The lowest energy per electron in the attractive Hubbard model on the diamond chain

Spin-½ electrons move on an infinite one-dimensional lattice with sites A, B and C in each cell. Each cell's bonds, with the far end's cell offset in brackets, are A–B, A–C, B–A(1), C–A(1). Coordination numbers are 4 for A, and 2 for B and C.

  H = −Σ_bonds t T_ij + Σ_sites U d_i,

with T_ij = Σ_σ (c†_iσ c_jσ + h.c.), n_i = n_i↑ + n_i↓ and d_i = n_i↑ n_i↓. Here t = 1 and U = −4. What is the least x = x_c for which H + xN ≥ 0 at every electron number N? Then −x_c is the infimum of the energy per electron.

Bounds are rounded outwards (lower ones down, upper ones up), and Lanczos's values of Δ up; a tiny safety margin can shift even round values. Percentages come from the printed bounds.

A lower bound on x_c. A pair of energy Δ shows that x_c ≥ −Δ/2. At wave number k the one-electron levels solve ε³ − (4 + 4 cos k)ε = 0. Apply 2 c†_A↑ c†_A↓ + c†_B↑ c†_B↓ + c†_C↑ c†_C↓, summed over the cells R with phase exp(ikR) at k = 0, to the empty lattice. Lanczos's recursion from this state has the diagonal elements −4, 0, 0, 0, 0 and squared couplings 12, 12, 16/3, 32/3. Two vectors give Δ = −2 − √(4 + 12) ≤ −6.0000, and further ones −6.5461, −6.6276 and −6.6574.
A larger basis has every configuration, up to translation, that H reaches in a few steps from a pair within one site. With 113 of them, the lowest Δ is about −6.668 at k = 0, −6.629 at π/6, −6.516 at π/3, −6.334 at π/2, −6.095 at 2π/3, −5.827 at 5π/6 and −5.657 at π. At k = 0 the proved bounds are:
steps | configurations | x_c is at least
1 | 11 | 3.0000
2 | 23 | 3.2730
3 | 31 | 3.3167
4 | 41 | 3.3287
6 | 59 | 3.3333
9 | 85 | 3.3337
Going on to 113 configurations adds nothing at this precision.
One electron at k = 0 has energy at most −2.8284, so x_c ≥ 2.8284, which is no better.

An upper bound. Spread the terms of one cell of H + xN over equivalent places in a cluster operator h. The whole is then a positive sum of symmetric copies of h, so if the empty state is lowest in each, it is an exact ground state. The table has the least x for which this was proved, with each type of term's total shared equally and with the shares optimized. The equivalent sites are B ~ C. Sites are named by position, so B1 is site B of cell 1.
row | sites | bonds | equal weights | optimized | excess over 3.3337 | seconds
(a) | A0 B0 | 1 | 4.001 | 4.001 | 20% | <0.1
(b) | A0 B0 C0 | 2 | 3.821 | 3.821 | 15% | <0.1
(c) | A0 B0 A1 | 2 | 3.696 | 3.696 | 11% | <0.1
(d) | A0 B0 C0 A1 | 4 | 3.604 | 3.604 | 8.1% | <0.1
(e) | A0 B0 C0 A1 B1 | 5 | 3.705 | 3.533 | 6.0% | 0.1
(f) | A0 B0 C0 A1 B1 C1 | 6 | 3.773 | 3.476 | 4.3% | 0.3
(g) | A0 B0 C0 A1 B1 C1 A2 | 8 | 3.693 | 3.416 | 2.5% | 0.7
(h) | A0 B0 C0 A1 B1 C1 A2 B2 | 9 | 3.682 | 3.401 | 2.0% | 4

Row (a), with sites numbered from 1 as listed, has bonds 12. At x = 4.01, take
  h = −4 T_12 − 4 d_1 − 8 d_2 + 4.01 n_1 + 8.02 n_2.
With 1, 2, … electrons the lowest levels are all positive: about 1.54, 0.03, 8.05, 12.06. So x_c ≤ 4.01. The table's 4.001 has a separate certificate, not shown, with less rounded coefficients.

Row (b) has bonds 12 13. At x = 3.83, take
  h = −4(T_12 + T_13)/2 − 4 d_1 − 8(d_2 + d_3)/2 + 3.83 n_1 + 7.66(n_2 + n_3)/2.
The levels are all positive: about 1.00, 0.02, 2.93, 3.68, 8.32, 10.98. So x_c ≤ 3.83. The table's 3.821 has a separate certificate.

Row (e) has bonds 12 13 24 34 45. At x = 3.54, take
  h = −0.768(T_12 + T_13)/2 − 2.422(T_24 + T_34)/2 − 0.81 T_45 + 0.277 d_1 − 4.277 d_4 − 6.799(d_2 + d_3)/2 − 1.201 d_5 + 0.16 n_1 + 3.38 n_4 + 5.857(n_2 + n_3)/2 + 1.223 n_5.
The levels are all positive: about 0.004, 0.009, 0.25, 0.60, 1.71, 2.29, 4.12, 4.70, 7.82, 9.24. So x_c ≤ 3.54. The table's 3.533 has a separate certificate.

Row (f) has bonds 12 13 24 34 45 46. At x = 3.48, take
  h = −0.608(T_12 + T_13)/2 − 2.027(T_24 + T_34)/2 − 1.365(T_45 + T_46)/2 + 0.22 d_1 − 4.22 d_4 − 5.786(d_2 + d_3)/2 − 2.214(d_5 + d_6)/2 + 0.118 n_1 + 3.362 n_4 + 4.85(n_2 + n_3)/2 + 2.11(n_5 + n_6)/2.
The levels are all positive: about 0.002, 0.005, 0.16, 0.43, 1.15, 1.39, 2.41, 2.91, 4.24, 4.73, 7.64, 8.88. So x_c ≤ 3.48. The table's 3.476 has a separate certificate.

Row (h) is best, and equal weights reach only 3.604. Result: 3.3337 ≤ x_c ≤ 3.401. So no larger complex can lie more than 0.0673 per electron below the best of the trial states. The upper bound comes from row (h), by a separate certificate that is not shown.